The monomer–dimer gas on the medial bow-tie lattice with two types of bond

The infinite medial bow-tie lattice has sites A to E in each cell (r₁,r₂). With a bare letter meaning cell 0, the bonds of type 1 are the translates of A–B, A–C, A–D(0,−1), A–E(0,−1), B–C(−1,0), B–D, C–E and D–E(−1,0); those of type 2 are the translates of B–C and D–E. Dimers cover bonds, no two sharing a site, with activity 2z on type 1 and z on type 2, where z = 1. Bound the pressure p = lim (ln Z)/N per site.

Bounds are rounded outwards (lower ones down, upper ones up). Gaps and percentages come from the printed numbers.

By Heilmann–Lieb the matching polynomial's roots are real, with squares x ≤ 4×6 = 24, as a path continues along bonds of total weight at most 6. So p is the mean of g(x) = ½ ln(1 + x), whose derivatives alternate in sign. By Godsil, ⟨xᵏ⟩ counts closed walks of length 2k on the tree of self-avoiding paths, each outward step weighted by its activity over z.

From A, the paths of 1, 2, … steps weigh 8, 40, 192, 1056, 4992, and the closed walks of 2, 4, … steps 8, 8² + 4×2×5 = 104, 8³ + 2×8×40 + 4×2×5² + 192 = 1544, then 24552 and 407624.
From B, C, D or E, the paths of 1, 2, … steps weigh 7, 38, 196, 944, 4756, and the closed walks of 2, 4, … steps 7, 7² + 2×6 + 2×2×5 + 6 = 87, 7³ + 2×7×38 + 2×6² + 2×2×5² + 6² + 196 = 1279, then 20335 and 338303.
With two rings of 3 bonds per cell, of total weight 8, the mean first departs from that on the tree of all non-reversing paths at k = 3: 6708/5 − 6×8/5 = 1332.

For k = 0, 1, …, the moments mₖ = ⟨xᵏ⟩ begin 1, 36/5, 452/5, 1332, 105892/5, 1760836/5, 30162212/5, 527695204/5. The means of (24 − x)xᵏ begin 84/5, 412/5, 4188/5, 53948/5, 780572/5, 12097852/5.

A Gauss, Radau or Lobatto rule replaces the spectrum by a few weighted nodes with the same moments up to order K, fixing none, one or both ends of x's range as nodes. The others are the roots of a polynomial that is orthogonal under the weight which vanishes at those ends. The rule integrates a Hermite interpolant of g, whose remainder has one sign, so rules with a node at 0 give lower bounds and the others upper bounds.
K = 1: Lobatto gives (7/10) g(0) + (3/10) g(24), so p ≥ 0.482.
   Gauss gives g(36/5), so p ≤ 1.053.
K = 2: Radau gives (241/565) g(0) + (324/565) g(113/9), so p ≥ 0.747.
   Radau gives 0.8798 g(103/21) + (241/2005) g(24) ≈ 0.7812 + 0.1935, so p ≤ 0.975.
K = 3: Lobatto gives 0.36224 g(0) + 0.58592 g(1047/103) + 0.051836 g(24) ≈ 0 + 0.707 + 0.083, so p ≥ 0.790.
   Gauss, from the roots of 241x² − 4257x + 8864, gives 0.6271 g(2.411) + 0.3729 g(15.25) ≈ 0.385 + 0.520, so p ≤ 0.905.
K = 4: Radau, from the roots of 277x² − 6264x + 27403, gives 0.26796 g(0) + 0.46616 g(5.929) + 0.26588 g(16.68) ≈ 0 + 0.451 + 0.382, so p ≥ 0.833.
   Radau, from the roots of 5689x² − 87693x + 146476, gives 0.5639 g(1.906) + 0.41387 g(13.508) + 0.02227 g(24) ≈ 0.3008 + 0.5535 + 0.0358, so p ≤ 0.891.
K = 5: Lobatto, from the roots of 36619x² − 747355x + 2801944, gives 0.24035 g(0) + 0.44023 g(4.949) + 0.30970 g(15.46) + 0.0097182 g(24) ≈ 0 + 0.3925 + 0.4337 + 0.0156, so p ≥ 0.841.
   Gauss, from the roots of 36715x³ − 1019171x² + 6968992x − 6948064, gives 0.44788 g(1.1977) + 0.3541 g(8.994) + 0.19803 g(17.567) ≈ 0.1763 + 0.4076 + 0.2893, so p ≤ 0.874.
K = 6: Radau, from the roots of 217127x³ − 7087953x² + 65200592x − 146025358, gives 0.19256 g(0) + 0.36956 g(3.3098) + 0.28345 g(11.213) + 0.15443 g(18.12) ≈ 0 + 0.2699 + 0.3547 + 0.2278, so p ≥ 0.852.
   Radau, from the roots of 5050838x³ − 129313545x² + 790812383x − 675383140, gives 0.41326 g(1.016) + 0.34573 g(7.873) + 0.23689 g(16.71) + 0.0041223 g(24) ≈ 0.1449 + 0.3774 + 0.3404 + 0.0066, so p ≤ 0.870.

Gaps are relative to the last row's midpoint, p ≈ 0.860, and some odd K are skipped.
K | p ≥ | p ≤ | gap/p
6 | 0.852 | 0.870 | 2.1%
7 | 0.8547 | 0.8644 | 1.1%
8 | 0.8577 | 0.8632 | 0.64%
10 | 0.8593 | 0.8613 | 0.23%
12 | 0.85990 | 0.86055 | 0.076%
13 | 0.85998 | 0.86037 | 0.045%
These rules and 13 exact moments took 0.2 s. The Mayer series begins 18/5 − 113/5 + 222 − 26473/10 ≈ −2444, with growing terms. Over a range of z, K = 8 gives:
z | p ≥ | p ≤
1/4 | 0.43308 | 0.43321
1/2 | 0.6278 | 0.6290
1 | 0.8577 | 0.8632
2 | 1.113 | 1.132
4 | 1.386 | 1.428
10 | 1.762 | 1.849

The covered share of the sites is ρ = ⟨zx/(1 + zx)⟩. Its derivatives in x alternate too, and the rules without the top node are Padé approximants. These are the first few.
ρ ≤ 36z/(5 + 36z) ≤ 0.8781
ρ ≥ 324z/(45 + 565z) ≥ 0.5311
ρ ≤ (8676z + 44320z²)/(1205 + 21285z + 44320z²) ≤ 0.7933
ρ ≥ (9972z + 100300z²)/(1385 + 31320z + 137015z²) ≥ 0.6497
ρ ≤ (1321740z + 20094976z² + 34740320z³)/(183575 + 5095855z + 34844960z² + 34740320z³) ≤ 0.7502
K = 13 gives 0.7143 ≤ ρ ≤ 0.7167. The Bethe approximation, which ignores rings, gives p ≈ 0.86108, and that lies 0.083% of p above the upper bound.